Bosons with frustrated hopping on the face-centred cubic lattice at fixed chemical potential: moment bootstrap

Each site of the infinite face-centred cubic lattice holds any number of bosons, n = b†b. A site has 12 neighbours.
H = Σ_⟨ij⟩ (b_i†b_j + h.c.) + 5 Σ n_i(n_i − 1) − Σ n_i.
Bound e, the lowest energy per site over all particle numbers.

Bounds and proved ranges are rounded outwards (lower ends down, upper ends up). Gaps come from the rounded bounds.

For a first lower bound, dropping (b_i + b_j)†(b_i + b_j) ≥ 0 from every bond leaves 5n(n − 1) − 13n on each site. For n = 0, 1, 2, … this convex function starts 0, −13, −16, −9, 8, so e ≥ −16.

Trial states give the upper bounds −2.28 from a mean-field product with ⟨n⟩ = 0.82 and |⟨b⟩| = 0.78; −2.33 from a product of clusters of 4 sites.

The bootstrap works with the moments of a large periodic lattice's ground state, which stays a ground state when averaged over the space group, complex conjugation and the global phase. Let 1 be a neighbour of site 0, and average over the choices. Then
e = −⟨n⟩ + 5⟨b†²b²⟩ + 12⟨b₀†b₁⟩.
Minimizing this under constraints that the ground state obeys gives a lower bound. For any operators O, the matrix ⟨O†O′⟩ is positive (positivity), and ⟨[H, O]⟩ = 0 (stationarity). As no O can lower the energy, the matrix G(O, O′) = ½⟨O†[H, O′] + O′†[H, O]⟩ is positive too (stability). For example,
G(b, b) = ⟨n⟩ − 10⟨b†²b²⟩ − 12⟨b₀†b₁⟩
G(b†, b†) = −1 + 19⟨n⟩ + 10⟨b†²b²⟩ + 12⟨b₀†b₁⟩
G(n, n) = −12⟨b₀†b₁⟩
G(b², b²) = −8⟨b†²b²⟩ − 20⟨b†³b³⟩ − 24⟨b₀†²b₀b₁⟩
G(b†b², b†b²) = −9⟨b†²b²⟩ − 29⟨b†³b³⟩ − 10⟨b†⁴b⁴⟩ − 24⟨b₀†²b₀b₁⟩ − 12⟨b₀†³b₀²b₁⟩
G(b†², b†²) = 16 + 152⟨n⟩ + 128⟨b†²b²⟩ + 20⟨b†³b³⟩ + 48⟨b₀†b₁⟩ + 24⟨b₀†²b₀b₁⟩
G(b, b†b²) = −9⟨b†²b²⟩ − 10⟨b†³b³⟩ − 12⟨b₀†²b₀b₁⟩

The first rung is positivity for the operators 1, b₀², b₀³, and b, b† and n on site 0 and its 12 neighbours. Later rungs add stationarity and stability, which grow with the moments in use, and these groups of operators with their adjoints (not counting any that the first rung has):
hops (24 operators): b_i†b_j, n_j on bonds at site 0
cubics (122 operators): b_i, n_i b_i, n_i b_j, b_i†b_j² on the hops' bonds
pairs (49 operators): b_i², b_i b_j there
quartics (73 operators): b_i†²b_i², b_i†²b_i b_j, n_i n_j there
integers: ⟨O†(n₀ − m)(n₀ − m − 1)O′⟩ is positive, for m = 0…3 and O of degree 2 or less
Each dual certificate is checked in interval arithmetic. Its residual is controlled by a priori bounds ⟨b†ᵏbᵏ⟩ ≤ 2.3, 3.0, 4.8, 8.6, … for k = 1, 2, …, which follow from G(bᵏ, bᵏ) ≥ 0.

Each row keeps the earlier constraints. Where there was a choice, the first column shows the gap that each candidate would leave, and the best was taken. Gaps to −2.33 are relative to the size of the best trial state's hopping energy, which is 2.46.
gap if added | added | moments | largest matrix | e ≥ | gap | seconds (other candidates excluded)
– | first rung | 11 | 14 | −5.01 | 109% | 0.05
– | stationarity and stability | 19 | 14 | −5.01 | 109% | 0.07
hops 57%, cubics 52%, pairs 109%, quartics 109%, integers 109% | cubics | 88 | 74 | −3.62 | 52% | 0.3
hops 43%, pairs 51%, quartics 48%, integers 43% | integers | 154 | 74 | −3.38 | 43% | 0.8
hops 43%*, pairs 43%*, quartics 42% | quartics | 203 | 87 | −3.37 | 42% | 0.9
hops 35%, pairs 41% | hops | 913 | 111 | −3.19 | 35% | 29
– | pairs | 913 | 111 | −3.19 | 35% | 30
The last rung has 40 stationarity equations. Its gap is 59% without stability, 43%* without quartics, 41% without hops, 38% without cubics, 36% without integers and still 35% without stationarity or without pairs. An asterisk means that the solver stalled short of the optimum, and the entry is the best that was certified with those constraints or some of them.

Some optimal moments of the first and last rungs follow. They are uncertified, and quantities at an optimum use their unrounded values. Extremizing a moment on the last rung, with the energy held below the best trial state's, proves a range for it. A dash marks a first-rung moment that isn't in e, or a range that wasn't calculated.
moment | first rung | last rung | proved range
⟨n⟩ | 1.00 | 0.91 | 0.58 to 1.13
⟨b†²b²⟩ | 0.00 | 0.15 | 0.01 to 0.38
⟨b₀†b₁⟩ | −0.33 | −0.25 | −0.31 to −0.13
⟨n₀n₁⟩ | – | 0.814 | –
⟨b†³b³⟩ | – | 0.018 | –
At the last optimum, G(b, b†b²)² ≤ G(b, b) G(b†b², b†b²) reads 0.240² ≤ 2.42 × 0.912. The bounds leave open whether the density is exactly 1. In all, −3.19 ≤ e ≤ −2.33. Fitted to the last rung's moments, the operator A ≈ b₀ + 0.63n₀b₀ + 0.22 Σ_j b_j + 0.0064n₀ Σ_j b_j + 0.26 Σ_j n_j b_j has ⟨A†A⟩ = 0.000027 before rounding, against 0.91 for its first term alone, so its square is a nearly tight constraint.

With stationarity, stability, cubics, integers and quartics added, at other chemical potentials:
coefficient of Σ n | e ≥ | trial state's e | ⟨n⟩
3/2 | −1.26 | −0.66 | 0.26 to 0.97
−7/2 | −5.99 | −4.72 | 0.78 to 1.42
−6 | −9.08 | −7.72 | 0.97 to 1.71